A Delsarte–Yudin test of an eigenspace embedding of the U3(3) graph as a ground state of 1/r on S¹³

N = 36 classical particles lie on the unit sphere in ℝ¹⁴, and r is the chord between two. The energy E sums 1/r over all 630 pairs, and E₀ is its minimum. The candidate is the vertices of the U3(3) graph, which is distance-regular with intersection array {14, 9; 1, 6}, projected on the eigenspace −4 of its adjacency matrix and normalized.

Bounds are rounded outwards (lower ones down, upper ones up). Unlike other decimals, differences from a bound (also as percentages) use its printed value.

A vertex has 14, 21 others at graph distances 1, 2. The eigenvalue equation for the inner products t_i at distance i reads 14t₁ = −4, 1 + 4t₁ + 9t₂ = −4t₁, so they are −2/7, 1/7. Their squares sum to 18/7 over all vertices, which confirms the dimension 36/(18/7) = 14.

With t = x·y = 1 − r²/2, a pair has f(t) = 1/(2 − 2t)^(1/2). The zonal polynomials of S¹³ are P₁ = t, P₂ = (14t² − 1)/13, P₃ = (16t³ − 3t)/13, P₄ = (96t⁴ − 32t² + 1)/65, … Decimals are calculated from unrounded values, and then rounded.
t | partners n | f | P₂ | P₃ | P₄
−2/7 | 14 | 0.6236096 | 1/91 | 166/4459 | −467/31213
1/7 | 21 | 0.7637626 | −5/91 | −131/4459 | 929/156065
So E/N = ½ Σ n f = 12.38477. The candidate's structure factors S_k = 1 + Σ n P_k are S₁ = 0, S₂ = 0, S₃ = 576/637, S₄ = 2916/3185, so it's a 2-design. Any configuration's S_k are sums of squares, and for h = Σ c_k P_k,
2E/N = 36c₀ − h(1) + Σ n (f − h) + Σ_(k≥1) c_k S_k.
A bound needs h ≤ f and c₁, c₂, … ≥ 0.

Interpolating f at its own −2/7, −2/7, 1/7, 1/7 gives Newton coefficients 0.6236096, 0.2425148, 0.1971876, 0.1850863, and h = 0.7265888 + 0.3898971 P₁ + 0.2567595 P₂ + 0.1503827 P₃. It proves E₀/N ≥ 12.3167, and misses the candidate by (c₃S₃)/2 ≈ 0.068.

In an ideal 3-design, the 35 partners would have Σt = −1, Σt² = 11/7, Σt³ = −1. Gauss quadrature puts them at the roots of 147t² + 91t − 4, that is at −0.6603, 0.0412, with weights 3.48, 31.52. Let h touch f nearby. The divided differences of f at −2/3, −2/3, 0, 0 are
order 0: 0.5477226, 0.5477226, 0.7071068, 0.7071068
order 1: 0.1643168, 0.2390763, 0.3535534
order 2: 0.1121394, 0.1717156
order 3: 0.08936435
Newton's products expand as
t + 2/3 = 2/3 + P₁
(t + 2/3)² = 65/126 + (4/3) P₁ + (13/14) P₂
(t + 2/3)²t = 2/21 + (91/144) P₁ + (26/21) P₂ + (13/16) P₃
So h = 0.7236276 + 0.3703092 P₁ + 0.214771 P₂ + 0.07260853 P₃. The slack f − h = (t + 2/3)²t² f⁽⁴⁾(ξ)/24 is nonnegative, like every derivative of f. Hence E₀/N ≥ (36c₀ − h(1))/2 ≈ (36 × 0.7236276 − 1.381316)/2, and
12.3346 ≤ E₀/N ≤ 12.3848.

These bounds differ by 0.0502, which is 13% of the 0.382 saved over random positions. Of the slack, 10.1% comes from t = −2/7, 24.4% from t = 1/7 and 65.5% from S₃. The candidate is not a ground state: numerical descent reaches a verified E/N ≤ 12.3465, which is below the candidate's E/N by 0.0383, or 76% of the gap. So 12.3346 ≤ E₀/N ≤ 12.3465.

Lower degrees give 12.20 (degree 1, contacts at −0.029) and 12.313 (degree 2, contacts at −1, 0.017).